Closed-form bounds for a C₂₄H₁₈ hydrocarbon with four hexagons in the Hubbard model

The molecule is C₂₄H₁₈, with the SMILES C=Cc1c2ccccc2cc2cccc(C=Cc3ccccc3)c12. Its 24 carbons, numbered in that order, have one π orbital each, and the 27 bonds are 1–2–…–23, 3–24, 4–9, 11–24, 15–24 and 18–23. The Hamiltonian is H = −t Σ hᵢⱼ + U Σ nᵢ↑nᵢ↓, where hᵢⱼ = Σσ (c†ᵢσ cⱼσ + h.c.) hops along a bond. Here t = 1 and U = 2.4, so energies are in units of t.

We bracket E₀, the lowest energy of this finite lattice model with 24 π electrons, from the bond graph and its spectrum. Working figures are rounded, while bounds come from interval arithmetic.

Bounds are rounded outwards (lower ones down, upper ones up), and working figures to the nearest. Gaps and percentages come from the printed bounds, and a percentage after “at least” is rounded down.

The graph is bipartite, with the 12 atoms 1, 3, 5, 7, 9, 11, 13, 15, 17, 19, 21 and 23 on one sublattice and 12 on the other, so by Lieb's theorem the ground state has spin 0. Its adjacency matrix A has no zero eigenvalues, and the eigenvalues are ±x, where y = x² solves y¹² − 27y¹¹ + 314y¹⁰ − … + 64 = 0. So x = 2.5017, 2.1691, 2.0416, 1.6680, 1.5954, 1.3559, 1.1231, 1 (three times), 0.5921 and 0.3010. Dropping the repulsion gives E₀ ≥ −2Σx ≥ −32.696.

At half filling the repulsion equals 1.2Σ(nᵢ − 1)². Shared equally among each atom's bonds, it leaves 27 dimers, whose lowest states are singlets at w/2 − √(w²/4 + 4), with w the mean of 2.4/degree over the two ends.

degrees | bonds | w | energy ≥
1 and 2 | 1 | 9/5 | −1.2932
2 and 2 | 10 | 6/5 | −1.4881
2 and 3 | 11 | 1 | −1.5616
3 and 3 | 5 | 4/5 | −1.6397

These add up to −41.5503, worse than dropping the repulsion. Give each atom all of its repulsion and half of each hop. Its d neighbours act as one orbital with hopping √d/2, so that star's lowest energy is 0.6 − √(0.36 + d). With one of degree 1, 16 of degree 2 and seven of degree 3, E₀ ≥ −0.5662 − 16×0.9363 − 7×1.2331 = −24.1787.

Langer and Mattis's bound splits H − 14.4 by spin, into two copies of Tσ + 0.6Σsᵢ(nᵢσ − ½), where Tσ is one spin's hopping and sᵢ = 2nᵢ,−σ − 1 = ±1 is conserved. With s the diagonal matrix of those signs, each is at least −½tr√(A² + 0.36 − 0.6(As + sA)). Changing sign on one sublattice reverses only the last term, so by concavity it can be dropped:
E₀ ≥ 14.4 − tr√(A² + 0.36) ≈ 14.4 − 2(2.5726 + 2.2506 + 2.1279 + 1.7726 + 1.7045 + 1.4827 + 1.2733 + 3×1.1662 + 0.8430 + 0.6713) = −21.9942, and the certified bound is E₀ ≥ −21.995.

For upper bounds, let the two spins fill the negative levels of −A with opposite staggered potentials ±Δ. At Δ = 0.4, with ω = √(x² + Δ²), each eigenvalue ±x contributes −x²/ω to the hopping energy and Δ/ω to the total staggered moment.

x | eigenvalues | ω | x²/ω | Δ/ω
2.5017 | 2 | 2.5335 | 2.4703 | 0.1579
2.1691 | 2 | 2.2057 | 2.1331 | 0.1813
2.0416 | 2 | 2.0804 | 2.0035 | 0.1923
1.6680 | 2 | 1.7153 | 1.6220 | 0.2332
1.5954 | 2 | 1.6448 | 1.5475 | 0.2432
1.3559 | 2 | 1.4137 | 1.3005 | 0.2829
1.1231 | 2 | 1.1922 | 1.0580 | 0.3355
1.0000 | 6 | 1.0770 | 0.9285 | 0.3714
0.5921 | 2 | 0.7146 | 0.4906 | 0.5598
0.3010 | 2 | 0.5006 | 0.1810 | 0.7990

The hopping energy is −31.1840, and the moment per atom is m = 0.34161. Each atom's double occupancy is (1 − mᵢ²)/4, and uneven moments only lower the total, so this spin-density wave's repulsion is at most 14.4(1 − m²) ≈ 12.7196, and E₀ ≤ −18.464. A self-consistent unrestricted determinant reaches −18.527, with |n↑ − n↓| = 0.63 (1), 0.49 (10), 0.48 (17), 0.45 (16), 0.44 (2), 0.43 (12), 0.41 (14), 0.38 (8), 0.37 (3), 0.36 (5, 13), 0.34 (6, 19, 23), 0.33 (7), 0.32 (15, 21), 0.31 (24), 0.29 (20, 22), 0.28 (4), 0.27 (11), 0.26 (9) and 0.25 (18) on the atoms in brackets.

The free determinant Φ can also be mixed with Σ(nᵢ↑ − ½)(nᵢ↓ − ½)Φ. Φ's bond orders pᵢⱼ = (sign A)ᵢⱼ run from 0.437 on 17–18 to 0.885 on 1–2. Before rounding, they have Σp⁴ = 4.481 over all pairs and Σp³ = 6.577 over bonds. By Wick's theorem the new state has norm² v = (24 + 2×4.481)/16 = 2.060, and lies (32.696 + 2×6.577)/(4v) = 5.564 above Φ. This two-state mixture has about −18.296 + 2.782 − √(2.782² + 5.76v), and gives E₀ ≤ −19.941.

With the two-state mixture, −21.995 ≤ E₀ ≤ −19.941, a gap of 10% of that state's binding energy from separate atoms. A matrix-product state of bond dimension 200 reaches −20.656, so at least 34% of that gap is on the upper side. Redoing the closed-form constructions at other U, with Δ retuned (to 0, the free determinant, for U ≤ 1), gives:

U | E₀ ≥ | ≤ spin-density wave | ≤ two-state mixture | gap to the best of these
0.5 | −29.884 | −29.695 | −29.786 | 0.33%
1 | −27.424 | −26.695 | −27.044 | 1.4%
2 | −23.359 | −20.696 | −21.911 | 6.6%
4 | −17.643 | −12.434 | −12.293 | 42%
8 | −11.402 | −6.599 | 6.272 | 73%
16 | −6.404 | −3.355 | 42.954 | 91%